5 fermions (4 up, 1 down) with linear and harmonic forces in 3D

In the 3D continuum (ħ = 1), 5 fermions (4 up, 1 down) have H = Σ pᵢ²/2 + Σ (rᵢⱼ + rᵢⱼ²/10), with 10 pairs. Bound the lowest energy E at zero total momentum.

Final and intermediate bounds are rounded outwards (lower ones down, upper ones up), with their coefficients rounded in the safe direction. Gaps come from the printed numbers.

1. Hall and Post's identity. At zero total momentum Σ pᵢ² = Σ (pᵢ − pⱼ)²/5, so H is 2/5 of a sum over pairs of h = −∇² + 5r/2 + r²/4. Total spin at least 3/2 makes at least 3·5·3/8 + 15/8 = 15/2 of the 10 pairs triplets on average, and those are odd in r. Odd levels lie higher, so that least number is the worst case.

2. A Coulomb envelope. Positive powers of r are convex in 1/r, so they lie above their tangents, and −∇² − g/r ≥ −g²/(2ℓ + 2)² at angular momentum ℓ.
Touching at r = 0.9, h ≥ −∇² + 5.1075 − 2.3895/r ≥ 5.1075 − 2.3895²/4 ≥ 3.6800 for even pairs.
Touching at r = 1.36, h ≥ −∇² + 8.1872 − 5.881728/r ≥ 8.1872 − 5.881728²/16 ≥ 6.0250 for odd pairs.
So E ≥ 3.6800 + 3·6.0250 = 21.755.

3. Local energies. If φu > 0 and Q = r(h − ε)(φu)/φ ≥ 0, then h ≥ ε at that angular momentum, by Barta's inequality. The polynomial u is the series solution of Q = 0, cut off and rounded down.
Even pairs are lowest at ℓ = 0.
ε = 4.42, φ = exp(−1.3r − 0.2r²): Q = −ru″ − (2 − 2.6r − 0.8r²)u′ + (2.6 − 4.91r + 1.46r² + 0.09r³)u.
Then u = 1 + 1.3r gives Q ≥ 1.85r − 3.89r² + 1.98r³ + 0.117r⁴ ≥ r(r − 0.910)²(2.192 + 0.117r), term by term.
ε = 4.56, φ = exp(−1.7r − 0.2r²): Q = −ru″ − (2 − 3.4r − 0.8r²)u′ + (3.4 − 6.25r + 1.14r² + 0.09r³)u.
Then u = 1 + 1.7r + 0.885r² gives Q ≥ 0.902r² − 2.088r³ + 1.161r⁴ + 0.07965r⁵ ≥ r²(r − 0.829)²(1.293 + 0.07965r), term by term.
ε = 4.63, φ = exp(−2.1r − 0.2r²): Q = −ru″ − (2 − 4.2r − 0.8r²)u′ + (4.2 − 7.84r + 0.82r² + 0.09r³)u.
Then u = 1 + 2.1r + 1.63r² + 0.547r³ gives Q ≥ 0.02r + 0.01r² + 0.8304r³ − 1.451r⁴ + 0.5952r⁵ + 0.04923r⁶ ≥ r³(r − 1.08)²(0.7015 + 0.04923r), term by term.
Odd pairs are lowest at ℓ = 1.
ε = 6.63, φ = r·exp(−1.4r − 0.2r²): Q = −ru″ − (4 − 2.8r − 0.8r²)u′ + (5.6 − 6.59r + 1.38r² + 0.09r³)u.
Then u = 1 + 1.4r gives Q ≥ 5.17r − 6.73r² + 2.02r³ + 0.126r⁴ ≥ r(r − 1.47)²(2.390 + 0.126r), term by term.
ε = 6.73, φ = r·exp(−1.7r − 0.2r²): Q = −ru″ − (4 − 3.4r − 0.8r²)u′ + (6.8 − 7.62r + 1.14r² + 0.09r³)u.
Then u = 1 + 1.7r + 0.97r² gives Q ≥ 0.02r + 2.73r² − 3.82r³ + 1.25r⁴ + 0.0873r⁵ ≥ r²(r − 1.340)²(1.4839 + 0.0873r), term by term.
ε = 6.81, φ = r·exp(−2.1r − 0.2r²): Q = −ru″ − (4 − 4.2r − 0.8r²)u′ + (8.4 − 9.22r + 0.82r² + 0.09r³)u.
Then u = 1 + 2.1r + 1.72r² + 0.668r³ gives Q ≥ 0.04r + 0.01r² + 2.733r³ − 2.957r⁴ + 0.7025r⁵ + 0.06012r⁶ ≥ r³(r − 1.73)²(0.9105 + 0.06012r), term by term.
The first polynomials give E ≥ 4.42 + 3·6.63 = 24.31, and the last E ≥ 4.63 + 3·6.81 = 25.06.

4. A trial state. Fill the unit oscillator's orbitals, labelled by Cartesian quanta: (0,0,0) (1,0,0) (0,1,0) (0,0,1) for spin up; (0,0,0) for spin down. The pair distribution follows from the form factors ⟨a|e^(ik·r)|b⟩, quoted without e^(−x/2), where x = k²/2. Each mode contributes the Laguerre polynomial Lₙ(y) on the diagonal, and the squared modulus (m!/n!)y^(n−m)[Lₘ^(n−m)(y)]² between m < n quanta, with y half the square of that component of k. The squared form factors between different orbitals average to x/3 for (0,0,0)(1,0,0), (0,0,0)(0,1,0), (0,0,0)(0,0,1); x²/15 for (1,0,0)(0,1,0), (1,0,0)(0,0,1), (0,1,0)(0,0,1).
Averaged over directions, the square of the diagonal form factors' sum is 25 − 10x + x².
Exchange removes the sum of all squared moduli, 4 + x² (spin up) and 1 (spin down).
Halving the rest, Σ⟨e^(ik·rᵢⱼ)⟩ = (10 − 5x)e^(−x). By Fourier transformation, xʲe^(−x) adds to ⟨rˢ⟩ the Gaussian's value times (−s/2)(1 − s/2)…(j − 1 − s/2).
In Σ⟨rᵢⱼ⟩ the powers of x count as 1, −1/2 times 2√(2/π), which gives (10 + 5/2)·2√(2/π) ≤ 19.948.
In Σ⟨rᵢⱼ²⟩ the powers of x count as 1, −1 times 3, which gives (10 + 5)·3 = 45.
No particle can lose a quantum, so the centre of mass is in its ground state, and the relative motion has the oscillator energy 3 + 6 = 9, half of it kinetic.

5. The upper bound. Stretching that state by t gives ⟨H⟩ ≤ 9/(2t²) + 19.948t + 9t²/2. At t = 0.7, E ≤ 25.353.

Result: 25.06 ≤ E ≤ 25.353. Relative to the trial state's kinetic energy, (9/2)/0.7² ≈ 9.18, the gaps are 39.2% (Coulomb envelope), 11.4% (first polynomial) and 3.2% (last polynomial). The pair's numerical solution, which guided each ε, would give 25.307 (uncertified).

Second case. 5 fermions (4 up, 1 down) have H = Σ pᵢ²/2 + Σ (rᵢⱼ + rᵢⱼ²), with 10 pairs.

1. Hall and Post's identity. At zero total momentum Σ pᵢ² = Σ (pᵢ − pⱼ)²/5, so H is 2/5 of a sum over pairs of h = −∇² + 5r/2 + 5r²/2. Total spin at least 3/2 makes at least 3·5·3/8 + 15/8 = 15/2 of the 10 pairs triplets on average, and those are odd in r.

2. A Coulomb envelope.
Touching at r = 0.7, h ≥ −∇² + 7.175 − 2.94/r ≥ 7.175 − 2.94²/4 ≥ 5.014 for even pairs.
Touching at r = 1, h ≥ −∇² + 12.5 − 7.5/r ≥ 12.5 − 7.5²/16 ≥ 8.984 for odd pairs.
So E ≥ 5.014 + 3·8.984 ≥ 31.96.

3. Local energies.
Even pairs are lowest at ℓ = 0.
ε = 6.61, φ = exp(−1.1r − 0.63r²): Q = −ru″ − (2 − 2.2r − 2.52r²)u′ + (2.2 − 4.04r − 0.272r² + 0.9124r³)u.
Then u = 1 + 1.1r gives Q ≥ 0.8r − 1.95r² + 0.613r³ + r⁴ ≥ r(r − 0.63)²(1.87 + r), term by term.
ε = 6.78, φ = exp(−1.6r − 0.63r²): Q = −ru″ − (2 − 3.2r − 2.52r²)u′ + (3.2 − 5.56r − 1.532r² + 0.9124r³)u.
Then u = 1 + 1.6r + 0.78r² gives Q ≥ 1.09r² − 1.95r³ + 0.264r⁴ + 0.711r⁵ ≥ r²(r − 0.85)²(1.47 + 0.711r), term by term.
ε = 6.83, φ = exp(−2r − 0.63r²): Q = −ru″ − (2 − 4r − 2.52r²)u′ + (4 − 7.05r − 2.54r² + 0.9124r³)u.
Then u = 1 + 2r + 1.49r² + 0.523r³ gives Q ≥ 0.01r + 0.004r² + 1.205r³ − 1.694r⁴ + 0.03105r⁵ + 0.4771r⁶ ≥ r³(r − 1.07)²(1.052 + 0.4771r), term by term.
Odd pairs are lowest at ℓ = 1.
ε = 10.51, φ = r·exp(−1.2r − 0.63r²): Q = −ru″ − (4 − 2.4r − 2.52r²)u′ + (4.8 − 5.65r − 0.524r² + 0.9124r³)u.
Then u = 1 + 1.2r gives Q ≥ 2.99r − 4.28r² + 0.283r³ + 1.09r⁴ ≥ r(r − 1.061)²(2.5959 + 1.09r), term by term.
ε = 10.66, φ = r·exp(−1.6r − 0.63r²): Q = −ru″ − (4 − 3.2r − 2.52r²)u′ + (6.4 − 6.92r − 1.532r² + 0.9124r³)u.
Then u = 1 + 1.6r + 0.844r² gives Q ≥ 2.231r² − 3.126r³ + 0.1668r⁴ + 0.7700r⁵ ≥ r²(r − 1.094)²(1.8515 + 0.7700r), term by term.
ε = 10.70, φ = r·exp(−2r − 0.63r²): Q = −ru″ − (4 − 4r − 2.52r²)u′ + (8 − 8.4r − 2.54r² + 0.9124r³)u.
Then u = 1 + 2r + 1.56r² + 0.592r³ gives Q ≥ 0.004r² + 2.430r³ − 2.635r⁴ − 0.08034r⁵ + 0.5401r⁶ ≥ r³(r − 1.33)²(1.356 + 0.5401r), term by term.
The first polynomials give E ≥ 6.61 + 3·10.51 = 38.14, and the last E ≥ 6.83 + 3·10.70 = 38.93.

4. A trial state. As in the last case.

5. The upper bound. Stretching that state by t gives ⟨H⟩ ≤ 9/(2t²) + 19.948t + 45t². At t = 0.51, E ≤ 39.18.

Result: 38.93 ≤ E ≤ 39.18. Relative to the trial state's kinetic energy, (9/2)/0.51² ≈ 17.3, the gaps are 41.7% (Coulomb envelope), 6.0% (first polynomial) and 1.4% (last polynomial). The pair's numerical solution would give 39.16 (uncertified).